Staging in an intercalation compound, with V₃, V₄, V₅, V₆, W and μ

Each gallery of an infinite layered host is empty or full, n = 0 or 1, and full galleries must be at least 3 apart. The energy is the sum over i of w = V₃nᵢ₋₃nᵢ + V₄nᵢ₋₄nᵢ + V₅nᵢ₋₅nᵢ + V₆nᵢ₋₆nᵢ + Wnᵢ₋₆nᵢ₋₃nᵢ − μnᵢ. Bound the least energy per gallery, E₀, over all sequences, for (V₃, V₄, V₅, V₆, W, μ) = (2, 3, 1, 2, 2, 8), (8, 6, 6, 1, 4, 7), (6, 9, 1, −5, 6, 19) and (−1, 3, −3, 3, 1, 2).

A sequence is a walk v → v′ on 13 states, the last six symbols, and w(x) is the cost of appending x, with × if that is forbidden. For any function u, u(v′) − u(v) telescopes, so E₀ ≥ min [w + u(v′) − u(v)] over all steps. Any cycle's mean cost is an upper bound, and the best u reaches the minimum mean cycle.

For (2, 3, 1, 2, 2, 8), no step is cheaper than appending 1 to 000000, so E₀ ≥ −8. Howard's policy iteration chooses one step p from each state, at first the cheapest. It keeps the best cycle, reroutes the states that miss it, and solves u(v) = w − (cycle mean) + u(v′) along p. The next round takes the steps of least w + u(v′). The table gives each round's p, after rerouting, and its u.

v | w(0) | w(1) | p₁ | u₁ | p₂ | u₂ | p₃ | u₃
000000 | 0 | −8 | 1 | −34/3 | 1 | −26/5 | 1 | −19/4
000001 | 0 | × | 0 | −4 | 0 | 7/5 | 0 | 13/8
000010 | 0 | × | 0 | −14/3 | 0 | 0 | 0 | 0
000100 | 0 | −6 | 1 | −16/3 | 0 | −7/5 | 1 | −13/8
001000 | 0 | −5 | 1 | −25/3 | 0 | −14/5 | 0 | −17/8
001001 | 0 | × | 0 | 0 | 0 | 7/5 | 0 | 11/4
010000 | 0 | −7 | 1 | −31/3 | 1 | −21/5 | 1 | −15/4
010001 | 0 | × | 0 | −4 | 0 | 7/5 | 0 | 13/8
010010 | 0 | × | 0 | −2/3 | 0 | 0 | 0 | 9/8
100000 | 0 | −6 | 1 | −28/3 | 0 | −19/5 | 0 | −25/8
100001 | 0 | × | 0 | −4 | 0 | 7/5 | 0 | 13/8
100010 | 0 | × | 0 | −14/3 | 0 | 0 | 0 | 0
100100 | 0 | −2 | 1 | −4/3 | 0 | −7/5 | 0 | −1/2

Gaps are relative to the full range of the energy per gallery, from the minimum to the maximum mean cycle, 13/8.
Round 1: repeating (001) gives E₀ ≤ −2/3. The worst step, 100100 → 001000, gives E₀ ≥ −25/3 + 4/3 = −7, a gap of 390%.
Round 2: repeating (00010) gives E₀ ≤ −7/5. The worst step, 000100 → 001001, gives E₀ ≥ −6 + 7/5 + 7/5 = −16/5, a gap of 111%.
Round 3: repeating (01000010) gives E₀ ≤ −13/8. Take u = u₃. Then no excess Δ = w + u(v′) − u(v) + 13/8 is negative:

v | u | Δ(0) | Δ(1)
000000 | −19/4 | 13/8 | 0
000001 | 13/8 | 0 | ×
000010 | 0 | 0 | ×
000100 | −13/8 | 9/8 | 0
001000 | −17/8 | 0 | 3/8
001001 | 11/4 | 0 | ×
010000 | −15/4 | 9/4 | 0
010001 | 13/8 | 0 | ×
010010 | 9/8 | 0 | ×
100000 | −25/8 | 0 | 3/8
100001 | 13/8 | 0 | ×
100010 | 0 | 0 | ×
100100 | −1/2 | 0 | 23/8

Δ vanishes along 001001 → 010010 → 100100 → 001000 → 010000 → 100001 → 000010 → 000100 → 001001, which repeats (00001001), with spacings 5 and 3, so E₀ = (V₃ + V₅ − 2μ)/8 = −13/8. No other cycle ties. A cheapest fault, …(00001001) 0001001 (00001001)…, pays 3/8 on 001000 → 010001. Now vary μ alone. As E₀ is concave, certificates at the crossings and limits (not shown) prove the whole table.

a ground state | E₀ | range
(0) | 0 | μ ≤ 0
(0000001) | −μ/7 | 0 ≤ μ ≤ 7/2
(00001001) | (3 − 2μ)/8 | 7/2 ≤ μ ≤ 19/2
(0001001) | (5 − 2μ)/7 | 19/2 ≤ μ ≤ 27
(001) | (6 − μ)/3 | μ ≥ 27

For (8, 6, 6, 1, 4, 7), no step is cheaper than appending 1 to 000000, so E₀ ≥ −7.

v | w(0) | w(1) | p₁ | u₁ | p₂ | u₂ | p₃ | u₃
000000 | 0 | −7 | 1 | −25/4 | 1 | −25/4 | 1 | 0
000001 | 0 | × | 0 | 1/2 | 0 | 1/2 | 0 | 6
000010 | 0 | × | 0 | 1/4 | 0 | 1/4 | 0 | 5
000100 | 0 | 1 | 0 | 0 | 0 | 0 | 0 | 4
001000 | 0 | −1 | 1 | −1/4 | 1 | −1/4 | 0 | 3
001001 | 0 | × | 0 | 1/2 | 0 | 1/2 | 0 | 6
010000 | 0 | −1 | 1 | −1/4 | 0 | −23/4 | 0 | 2
010001 | 0 | × | 0 | 1/2 | 0 | 1/2 | 0 | 6
010010 | 0 | × | 0 | 1/4 | 0 | 1/4 | 0 | 5
100000 | 0 | −6 | 1 | −21/4 | 0 | −6 | 0 | 1
100001 | 0 | × | 0 | 1/2 | 0 | 1/2 | 0 | 6
100010 | 0 | × | 0 | 1/4 | 0 | 1/4 | 0 | 5
100100 | 0 | 6 | 0 | 0 | 0 | 0 | 0 | 4

Gaps are relative to the full range, 3.
Round 1: repeating (0100) gives E₀ ≤ −1/4. The worst step, 010000 → 100000, gives E₀ ≥ −21/4 + 1/4 = −5, a gap of 158%.
Round 2: repeating (0100) gives E₀ ≤ −1/4. The worst step, 001000 → 010000, gives E₀ ≥ −23/4 + 1/4 = −11/2, a gap of 175%.
Round 3: repeating (1000000) gives E₀ ≤ −1. Take u = u₃. Then no excess Δ = w + u(v′) − u(v) + 1 is negative:

v | u | Δ(0) | Δ(1)
000000 | 0 | 1 | 0
000001 | 6 | 0 | ×
000010 | 5 | 0 | ×
000100 | 4 | 0 | 4
001000 | 3 | 0 | 3
001001 | 6 | 0 | ×
010000 | 2 | 0 | 4
010001 | 6 | 0 | ×
010010 | 5 | 0 | ×
100000 | 1 | 0 | 0
100001 | 6 | 0 | ×
100010 | 5 | 0 | ×
100100 | 4 | 0 | 9

Δ vanishes along 000001 → 000010 → 000100 → 001000 → 010000 → 100000 → 000001, which repeats (000001), which is stage 6, so E₀ = (V₆ − μ)/6 = −1. Other cycles, such as (0000001), have no excess either. In all, 8 steps on 7 states lie on such cycles. The largest eigenvalue of their adjacency matrix is the root 1.1128 of x⁷ − x − 1, whose logarithm, 0.107, is the residual entropy per gallery. Now vary μ alone.

a ground state | E₀ | range
(0) | 0 | μ ≤ 0
(0000001) | −μ/7 | 0 ≤ μ ≤ 7
(000001) | (1 − μ)/6 | 7 ≤ μ ≤ 15
(000001001) | (9 − 2μ)/9 | 15 ≤ μ ≤ 63/4
(0001001) | (14 − 2μ)/7 | 63/4 ≤ μ ≤ 49
(001) | (13 − μ)/3 | μ ≥ 49

For (6, 9, 1, −5, 6, 19), no step is cheaper than appending 1 to 100000, so E₀ ≥ −5 − 19 = −24.

v | w(0) | w(1) | p₁ | u₁ | p₂ | u₂ | p₃ | u₃
000000 | 0 | −19 | 1 | −16 | 1 | −16 | 1 | −134/9
000001 | 0 | × | 0 | −1 | 0 | −1 | 0 | 0
000010 | 0 | × | 0 | −5 | 0 | −5 | 0 | −37/9
000100 | 0 | −13 | 1 | −9 | 1 | −9 | 1 | −74/9
001000 | 0 | −10 | 1 | −7 | 0 | −13 | 0 | −35/3
001001 | 0 | × | 0 | 0 | 0 | 0 | 0 | 2/3
010000 | 0 | −18 | 1 | −15 | 0 | −17 | 0 | −142/9
010001 | 0 | × | 0 | −1 | 0 | −1 | 0 | 0
010010 | 0 | × | 0 | −4 | 0 | −4 | 0 | −31/9
100000 | 0 | −24 | 1 | −21 | 1 | −21 | 1 | −179/9
100001 | 0 | × | 0 | −1 | 0 | −1 | 0 | 0
100010 | 0 | × | 0 | −5 | 0 | −5 | 0 | −37/9
100100 | 0 | −12 | 1 | −8 | 1 | −8 | 0 | −68/9

Gaps are relative to the full range, 37/9.
Round 1: repeating (001) gives E₀ ≤ −4. The worst step, 001000 → 010000, gives E₀ ≥ −15 + 7 = −8, a gap of 97%.
Round 2: repeating (001) gives E₀ ≤ −4. The worst step, 100100 → 001000, gives E₀ ≥ −13 + 8 = −5, a gap of 24%.
Round 3: repeating (001000001) gives E₀ ≤ −37/9. Take u = u₃. Then no excess Δ = w + u(v′) − u(v) + 37/9 is negative:

v | u | Δ(0) | Δ(1)
000000 | −134/9 | 37/9 | 0
000001 | 0 | 0 | ×
000010 | −37/9 | 0 | ×
000100 | −74/9 | 2/3 | 0
001000 | −35/3 | 0 | 52/9
001001 | 2/3 | 0 | ×
010000 | −142/9 | 0 | 17/9
010001 | 0 | 0 | ×
010010 | −31/9 | 0 | ×
100000 | −179/9 | 82/9 | 0
100001 | 0 | 0 | ×
100010 | −37/9 | 0 | ×
100100 | −68/9 | 0 | 1/3

Δ vanishes along 001001 → 010010 → 100100 → 001000 → 010000 → 100000 → 000001 → 000010 → 000100 → 001001, which repeats (000001001), with spacings 6 and 3, so E₀ = (V₃ + V₆ − 2μ)/9 = −37/9. No other cycle ties. A cheapest fault, …(000001001) 001 (000001001)…, pays 1/3 on 100100 → 001001. Now vary μ alone.

a ground state | E₀ | range
(0) | 0 | μ ≤ −5
(000001) | (−5 − μ)/6 | −5 ≤ μ ≤ 17
(000001001) | (1 − 2μ)/9 | 17 ≤ μ ≤ 20
(001) | (7 − μ)/3 | μ ≥ 20

For (−1, 3, −3, 3, 1, 2), no step is cheaper than appending 1 to 010000, so E₀ ≥ −3 − 2 = −5.

v | w(0) | w(1) | p₁ | u₁
000000 | 0 | −2 | 1 | 0
000001 | 0 | × | 0 | 1
000010 | 0 | × | 0 | 0
000100 | 0 | −3 | 1 | −1
001000 | 0 | 1 | 0 | −2
001001 | 0 | × | 0 | 1
010000 | 0 | −5 | 1 | −3
010001 | 0 | × | 0 | 1
010010 | 0 | × | 0 | 0
100000 | 0 | 1 | 0 | 1
100001 | 0 | × | 0 | 1
100010 | 0 | × | 0 | 0
100100 | 0 | 1 | 0 | −1

Round 1: repeating (01000010) gives E₀ ≤ −1. Take u = u₁. Then no excess Δ = w + u(v′) − u(v) + 1 is negative:

v | u | Δ(0) | Δ(1)
000000 | 0 | 1 | 0
000001 | 1 | 0 | ×
000010 | 0 | 0 | ×
000100 | −1 | 0 | 0
001000 | −2 | 0 | 5
001001 | 1 | 0 | ×
010000 | −3 | 5 | 0
010001 | 1 | 0 | ×
010010 | 0 | 0 | ×
100000 | 1 | 0 | 2
100001 | 1 | 0 | ×
100010 | 0 | 0 | ×
100100 | −1 | 0 | 4

Δ vanishes along 100001 → 000010 → 000100 → 001000 → 010000 → 100001, which repeats (00001), which is stage 5, so E₀ = (V₅ − μ)/5 = −1. Other cycles, such as (00001001), have no excess either. In all, 9 steps on 8 states lie on such cycles. The largest eigenvalue of their adjacency matrix is the root 1.1148 of x⁸ − x³ − 1, whose logarithm, 0.109, is the residual entropy per gallery. Now vary μ alone.

a ground state | E₀ | range
(0) | 0 | μ ≤ −3
(00001) | (−3 − μ)/5 | −3 ≤ μ ≤ 2
(00001001) | (−2 − μ)/4 | 2 ≤ μ ≤ 18
(001) | (3 − μ)/3 | μ ≥ 18